Bounding H² instead of H: the XYZ model on an open chain of three sites

Each site has a spin ½ with Pauli matrices X, Y, Z, and a string is a product of these. Enclose the lowest eigenvalue E₀ of
  (a) H = X₁X₂ + X₂X₃ + 4Y₁Y₂ + 4Y₂Y₃ + 2Z₁Z₂ + 2Z₂Z₃
  (b) H = −X₁X₂ − X₂X₃ − Y₁Y₂ − Y₂Y₃ + Z₁Z₂ + Z₂Z₃
  (c) H = X₁X₂ + X₂X₃ + Y₁Y₂ + Y₂Y₃ + 4Z₁Z₂ + 4Z₂Z₃

Bounds are rounded outwards (lower ones down, upper ones up). Percentages come from the rounded numbers as printed.

(a) A sum Σ aP of mutually anticommuting strings squares to Σ a², so it is at least −√(Σ a²). Splitting the terms into such groups,
  X₁X₂ + 2Z₂Z₃ ≥ −√(1 + 4) = −√5
  2Z₁Z₂ + 4Y₂Y₃ ≥ −√(4 + 16) = −2√5
  4Y₁Y₂ + X₂X₃ ≥ −√(16 + 1) = −√17
and E₀ ≥ −3√5 − √17 ≥ −10.8314.

In H², only commuting pairs leave cross terms:
  2(X₁X₂)(X₂X₃) = 2X₁X₃
  2(X₁X₂)(4Y₁Y₂) = −8Z₁Z₂
  2(X₁X₂)(2Z₁Z₂) = −4Y₁Y₂
  2(X₂X₃)(4Y₂Y₃) = −8Z₂Z₃
  2(X₂X₃)(2Z₂Z₃) = −4Y₂Y₃
  2(4Y₁Y₂)(4Y₂Y₃) = 32Y₁Y₃
  2(4Y₁Y₂)(2Z₁Z₂) = −16X₁X₂
  2(4Y₂Y₃)(2Z₂Z₃) = −16X₂X₃
  2(2Z₁Z₂)(2Z₂Z₃) = 8Z₁Z₃
So H² = 42 + 2X₁X₃ − 8Z₁Z₂ − 4Y₁Y₂ − 8Z₂Z₃ − 4Y₂Y₃ + 32Y₁Y₃ − 16X₁X₂ − 16X₂X₃ + 8Z₁Z₃.

Grouping again,
  −16X₁X₂ + 8Z₁Z₃ − 4Y₂Y₃ ≤ √(256 + 64 + 16) = 4√21
  −8Z₁Z₂ − 16X₂X₃ + 32Y₁Y₃ ≤ √(64 + 256 + 1024) = 8√21
  −4Y₁Y₂ + 2X₁X₃ − 8Z₂Z₃ ≤ √(16 + 4 + 64) = 2√21
Thus H² ≤ 42 + 14√21 and E₀ ≥ −10.3033.

For an upper bound, take the state (unnormalized, with Z = 1 on ↑):
  2|↑↑↑⟩ + 4|↑↓↓⟩ − 7|↓↑↓⟩ + 4|↓↓↑⟩ on sites 1, 2 and 3, with ⟨X₁X₂⟩ = ⟨X₂X₃⟩ = −8/17, ⟨Y₁Y₂⟩ = ⟨Y₂Y₃⟩ = −72/85, ⟨Z₁Z₂⟩ = ⟨Z₂Z₃⟩ = −9/17
This gives ⟨H⟩ = −8/17 − 8/17 + 4·(−72/85) + 4·(−72/85) + 2·(−9/17) + 2·(−9/17) = −836/85 ≤ −9.8352.

Hence −10.3033 ≤ E₀ ≤ −9.8352, a gap of 4.8% of the trial energy's depth below the spectrum's mean (at 0). Numerically (uncertified) E₀ ≈ −9.8487, so the lower bound has 97% of the slack.

(b) Grouping the terms,
  −X₁X₂ + Z₂Z₃ ≥ −√(1 + 1) = −√2
  Z₁Z₂ − Y₂Y₃ ≥ −√(1 + 1) = −√2
  −Y₁Y₂ − X₂X₃ ≥ −√(1 + 1) = −√2
and E₀ ≥ −3√2 ≥ −4.2427.

The cross terms are
  2(−X₁X₂)(−X₂X₃) = 2X₁X₃
  2(−X₁X₂)(−Y₁Y₂) = −2Z₁Z₂
  2(−X₁X₂)(Z₁Z₂) = 2Y₁Y₂
  2(−X₂X₃)(−Y₂Y₃) = −2Z₂Z₃
  2(−X₂X₃)(Z₂Z₃) = 2Y₂Y₃
  2(−Y₁Y₂)(−Y₂Y₃) = 2Y₁Y₃
  2(−Y₁Y₂)(Z₁Z₂) = 2X₁X₂
  2(−Y₂Y₃)(Z₂Z₃) = 2X₂X₃
  2(Z₁Z₂)(Z₂Z₃) = 2Z₁Z₃
So H² = 6 + 2X₁X₃ − 2Z₁Z₂ + 2Y₁Y₂ − 2Z₂Z₃ + 2Y₂Y₃ + 2Y₁Y₃ + 2X₁X₂ + 2X₂X₃ + 2Z₁Z₃.

Grouping again,
  2X₁X₂ + 2Z₁Z₃ + 2Y₂Y₃ ≤ √(4 + 4 + 4) = 2√3
  −2Z₁Z₂ + 2X₂X₃ + 2Y₁Y₃ ≤ √(4 + 4 + 4) = 2√3
  2Y₁Y₂ + 2X₁X₃ − 2Z₂Z₃ ≤ √(4 + 4 + 4) = 2√3
Thus H² ≤ 6 + 6√3 and E₀ ≥ −4.0488.

For an upper bound, take the state:
  2|↑↑↓⟩ + 4|↑↓↑⟩ − |↑↓↓⟩ + 2|↓↑↑⟩ − 2|↓↑↓⟩ − |↓↓↑⟩ on sites 1, 2 and 3, with ⟨X₁X₂⟩ = ⟨Y₁Y₂⟩ = ⟨X₂X₃⟩ = ⟨Y₂Y₃⟩ = 2/3, ⟨Z₁Z₂⟩ = ⟨Z₂Z₃⟩ = −2/3
This gives ⟨H⟩ = −2/3 − 2/3 − 2/3 − 2/3 − 2/3 − 2/3 = −4.

Hence −4.0488 ≤ E₀ ≤ −4, a gap of 1.2% of the trial energy's depth below the spectrum's mean (at 0). Numerically E₀ ≈ −4.0000, so the lower bound has all of the slack.

(c) Grouping the terms,
  X₁X₂ + 4Z₂Z₃ ≥ −√(1 + 16) = −√17
  4Z₁Z₂ + Y₂Y₃ ≥ −√(16 + 1) = −√17
  Y₁Y₂ + X₂X₃ ≥ −√(1 + 1) = −√2
and E₀ ≥ −√2 − 2√17 ≥ −9.6605.

The cross terms are
  2(X₁X₂)(X₂X₃) = 2X₁X₃
  2(X₁X₂)(Y₁Y₂) = −2Z₁Z₂
  2(X₁X₂)(4Z₁Z₂) = −8Y₁Y₂
  2(X₂X₃)(Y₂Y₃) = −2Z₂Z₃
  2(X₂X₃)(4Z₂Z₃) = −8Y₂Y₃
  2(Y₁Y₂)(Y₂Y₃) = 2Y₁Y₃
  2(Y₁Y₂)(4Z₁Z₂) = −8X₁X₂
  2(Y₂Y₃)(4Z₂Z₃) = −8X₂X₃
  2(4Z₁Z₂)(4Z₂Z₃) = 32Z₁Z₃
So H² = 36 + 2X₁X₃ − 2Z₁Z₂ − 8Y₁Y₂ − 2Z₂Z₃ − 8Y₂Y₃ + 2Y₁Y₃ − 8X₁X₂ − 8X₂X₃ + 32Z₁Z₃.

Grouping again,
  −8X₁X₂ + 32Z₁Z₃ − 8Y₂Y₃ ≤ √(64 + 1024 + 64) = 24√2
  −2Z₁Z₂ + 2X₁X₃ ≤ √(4 + 4) = 2√2
  −8Y₁Y₂ − 8X₂X₃ ≤ √(64 + 64) = 8√2
  −2Z₂Z₃ + 2Y₁Y₃ ≤ √(4 + 4) = 2√2
Thus H² ≤ 36 + 36√2 and E₀ ≥ −9.3227.

For an upper bound, take the state:
  |↑↓↓⟩ − 4|↓↑↓⟩ + |↓↓↑⟩ on sites 1, 2 and 3, with ⟨X₁X₂⟩ = ⟨Y₁Y₂⟩ = ⟨X₂X₃⟩ = ⟨Y₂Y₃⟩ = −4/9, ⟨Z₁Z₂⟩ = ⟨Z₂Z₃⟩ = −8/9
This gives ⟨H⟩ = −4/9 − 4/9 − 4/9 − 4/9 + 4·(−8/9) + 4·(−8/9) = −80/9 ≤ −8.8888.

Hence −9.3227 ≤ E₀ ≤ −8.8888, a gap of 4.9% of the trial energy's depth below the spectrum's mean (at 0). Numerically E₀ ≈ −8.8990, so the lower bound has 98% of the slack.